Where Temple's bound loses for ¹Σ⁺, ³Σ⁺ and ³Π in LiHe₂H⁶⁺ (line with spacings R, 3R/2 and R, R = 1.25 bohr)

Two electrons move in the continuum around fixed nuclei: Li, He(1), He(2) and H lie on a line in that order, with spacings R, 3R/2 and R, where R = 1.25. In atomic units Ĥ = h₁ + h₂ + 1/r₁₂, with h = −∇²/2 − 3/r_Li − 2/r_He(1) − 2/r_He(2) − 1/r_H. Energies omit the nuclear repulsion, 2/1.25 + 6/1.25 + 4/1.875 + 2/3.125 + 6/3.125 + 3/4.375 ≈ 11.779. The point group is C∞v, of whose rotations about the z axis only multiples of 45° are used to sort the states. In each of the sectors ¹Σ⁺ (totally symmetric), ³Σ⁺ and ³Π (transforming like x), the levels are E₀ ≤ E₁ ≤ …, with each multiplet counted once. How is a trial function's residual spread over kinetic energy, and what does weighting it gain?

Bounds are rounded outwards (lower ones and ρ down, upper ones up), and gaps and percentages come from the printed numbers. Gaps, w and w·m are rounded up, and shares of ‖r‖² down.

Certified lower bounds on the levels of h include −7.094 (1σ), −5.392 (2σ), −4.737 (3σ), −3.433 (1π), −3.045 (4σ), −2.758 (2π) and −2.182 (3π). Their sums bound the levels of Ĥ, as the repulsion is positive. Bazley's projection, 1/r₁₂ ≥ (Q r₁₂ Q)⁻¹ with Q spanned by the pairs of 26 orbitals, restores part of it:

sector | some low configurations without repulsion | Bazley's E₀ ≥ | Bazley's E₁ ≥
¹Σ⁺ | (1σ)² −14.188, 1σ 2σ −12.486, 1σ 3σ −11.831 | −12.780 | −11.670
³Σ⁺ | 1σ 2σ −12.486, 1σ 3σ −11.831, 1σ 4σ −10.139 | −11.827 | −11.403
³Π | 1σ 1π −10.527, 1σ 2π −9.852, 1σ 3π −9.276 | −9.878 | −9.397

For a normalized ψ of K symmetrized correlated Gaussians, λ = ⟨Ĥ⟩ is an upper bound and r = (Ĥ − λ)ψ is the residual. If λ < ρ ≤ E₁, then (Ĥ − E₀)(Ĥ − ρ) ≥ 0, which gives Temple's E₀ ≥ λ − ‖r‖²/(ρ − λ). Even with half its kinetic energy, h is certified to stay above −14.1. So with T the electrons' kinetic energy and any s > 0, Ĥ + c ≥ (T + s)/2 for c = 28.2 + s/2. Dividing the product by Ĥ + c discounts the residual's short wavelengths, and gives the weighted bound E₀ ≥ λ − μ(ρ + c)/(ρ − λ) for a certified μ ≥ 2⟨r|(T + s)⁻¹|r⟩. Both norms are rounded up far enough to cover the rounding of λ.

Both norms come from m(t) = ⟨r|exp(−tT)|r⟩, in which kinetic energies above about 1/t are damped: ‖r‖² = m(0), and μ must be at least 2∫exp(−st)m(t)dt over t > 0. That integrand is convex, so trapezoids overestimate it, and any μ ≥ Σ w·m will do. The weight w is exp(−st) times the lengths of the intervals beside t, with 2/s for the unbounded one. Each sector's first table has m for several bases, and that sum for the largest, all rounded up. Its second compares some smaller bases' gaps with their error, estimated by the height δ of their λ above the best one.

¹Σ⁺ has ρ = −11.67, s = 5 and c = 30.7:

t | m, K = 16 | m, K = 64 | m, K = 256 | w | w·m
0 | 10.4 | 2.15 | 0.361 | 1.00×10⁻⁶ | 3.61×10⁻⁷
1×10⁻⁶ | not computed | not computed | 0.0254 | 5.00×10⁻⁶ | 1.27×10⁻⁷
5×10⁻⁶ | not computed | not computed | 0.00952 | 1.90×10⁻⁵ | 1.81×10⁻⁷
2×10⁻⁵ | not computed | 0.358 | 0.00397 | 9.50×10⁻⁵ | 3.78×10⁻⁷
0.0001 | 4.03 | 0.135 | 0.00122 | 0.000480 | 5.86×10⁻⁷
0.0005 | 1.68 | 0.0439 | 0.000372 | 0.00190 | 7.07×10⁻⁷
0.002 | 0.659 | 0.0149 | 0.000129 | 0.00941 | 1.22×10⁻⁶
0.01 | 0.163 | 0.00377 | 3.07×10⁻⁵ | 0.0457 | 1.41×10⁻⁶
0.05 | 0.0300 | 0.000676 | 4.17×10⁻⁶ | 0.148 | 6.18×10⁻⁷
0.2 | 0.00444 | 8.09×10⁻⁵ | 4.11×10⁻⁷ | 0.203 | 8.35×10⁻⁸

The sum is at most 5.68×10⁻⁶. With μ = 5.69×10⁻⁶ and λ = −12.672443 the gap is 5.69×10⁻⁶·19.03/1.002443 ≤ 0.000109, against Temple's 0.361/1.002443 ≤ 0.361. So E₀ ∈ [−12.672552, −12.672443].

K | λ | δ | ‖r‖² | μ | Temple gap/δ | weighted gap/δ
2 | −12.238 | 0.434 | 34.1 | 0.557 | 138 | 43
4 | −12.483 | 0.189 | 27.0 | 0.301 | 176 | 37
8 | −12.620 | 0.0524 | 17.5 | 0.0989 | 352 | 38
16 | −12.660 | 0.0124 | 10.4 | 0.0252 | 847 | 39
32 | −12.6702 | 0.00224 | 5.67 | 0.00519 | 2531 | 44

³Σ⁺ has ρ = −11.403, s = 5 and c = 30.7:

t | m, K = 16 | m, K = 64 | m, K = 256 | w | w·m
0 | 13.4 | 3.32 | 0.504 | 5.00×10⁻⁶ | 2.52×10⁻⁶
5×10⁻⁶ | not computed | not computed | 0.0340 | 2.00×10⁻⁵ | 6.80×10⁻⁷
2×10⁻⁵ | not computed | 1.09 | 0.0132 | 9.50×10⁻⁵ | 1.26×10⁻⁶
0.0001 | not computed | 0.419 | 0.00389 | 0.000480 | 1.87×10⁻⁶
0.0005 | 3.71 | 0.129 | 0.00109 | 0.00190 | 2.08×10⁻⁶
0.002 | 1.45 | 0.0435 | 0.000362 | 0.00941 | 3.41×10⁻⁶
0.01 | 0.367 | 0.0108 | 9.38×10⁻⁵ | 0.0457 | 4.29×10⁻⁶
0.05 | 0.0808 | 0.00212 | 1.55×10⁻⁵ | 0.148 | 2.30×10⁻⁶
0.2 | 0.0132 | 0.000272 | 1.94×10⁻⁶ | 0.203 | 3.94×10⁻⁷

The sum is at most 1.89×10⁻⁵. With μ = 1.89×10⁻⁵ and λ = −11.813391 the gap is 1.89×10⁻⁵·19.297/0.410391 ≤ 0.000889, against Temple's 0.504/0.410391 ≤ 1.23. So E₀ ∈ [−11.814280, −11.813391].

K | λ | δ | ‖r‖² | μ | Temple gap/δ | weighted gap/δ
4 | −11.572 | 0.241 | 22.3 | 0.214 | 548 | 101
8 | −11.708 | 0.105 | 20.7 | 0.183 | 646 | 110
16 | −11.782 | 0.0314 | 13.4 | 0.0590 | 1126 | 96

³Π has ρ = −9.397, s = 10 and c = 33.2 (its Gaussians also reach ³Φ, which Bazley's bound puts above −8.914):

t | m, K = 16 | m, K = 64 | m, K = 256 | w | w·m
0 | 7.93 | 2.20 | 0.342 | 2.00×10⁻⁵ | 6.84×10⁻⁶
2×10⁻⁵ | not computed | 0.505 | 0.0131 | 0.000100 | 1.31×10⁻⁶
0.0001 | 3.45 | 0.152 | 0.00500 | 0.000480 | 2.40×10⁻⁶
0.0005 | 1.30 | 0.0461 | 0.00236 | 0.00190 | 4.49×10⁻⁶
0.002 | 0.493 | 0.0191 | 0.00108 | 0.00932 | 1.01×10⁻⁵
0.01 | 0.158 | 0.00617 | 0.000349 | 0.0435 | 1.52×10⁻⁵
0.05 | 0.0433 | 0.00137 | 7.20×10⁻⁵ | 0.116 | 8.36×10⁻⁶
0.2 | 0.00818 | 0.000191 | 1.03×10⁻⁵ | 0.0474 | 4.89×10⁻⁷

The sum is at most 4.92×10⁻⁵. With μ = 4.92×10⁻⁵ and λ = −9.86368 the gap is 4.92×10⁻⁵·23.803/0.46668 ≤ 0.00251, against Temple's 0.342/0.46668 ≤ 0.733. So E₀ ∈ [−9.86619, −9.86368].

K | λ | δ | ‖r‖² | μ | Temple gap/δ | weighted gap/δ
2 | −9.559 | 0.305 | 22.3 | 0.331 | 451 | 159
4 | −9.714 | 0.150 | 16.1 | 0.126 | 339 | 63
8 | −9.807 | 0.0567 | 10.8 | 0.0656 | 465 | 67
16 | −9.849 | 0.0147 | 7.93 | 0.0218 | 1193 | 78

At most 2.72 m(t) of ‖r‖² can lie at kinetic energies T < 1/t, so the rest lies higher. That share is shown for the largest basis, using a lower bound on its ‖r‖². The table also gives the factors by which the error and the two norms fall as K grows, and the enclosure's width relative to the ionization energy (the ion's ground energy, from a separate trial function, less this level's upper bound: −7.091 + 12.672 = 5.581 for ¹Σ⁺, −7.091 + 11.813 = 4.722 for ³Σ⁺, −7.091 + 9.863 = 2.772 for ³Π).

sector | share of ‖r‖² | K | δ falls by | μ by | ‖r‖² by | width | seconds for the largest basis
¹Σ⁺ | 1 − 2.72·0.0254/0.360 ≥ 80% at T > 1000000 | 8 → 32 | 23 | 19 | 3.1 | 0.0020% | 52
³Σ⁺ | 1 − 2.72·0.0340/0.503 ≥ 81% at T > 200000 | 4 → 16 | 7.7 | 3.6 | 1.7 | 0.019% | 45
³Π | 1 − 2.72·0.0131/0.340 ≥ 89% at T > 50000 | 4 → 16 | 10 | 5.8 | 2.0 | 0.091% | 63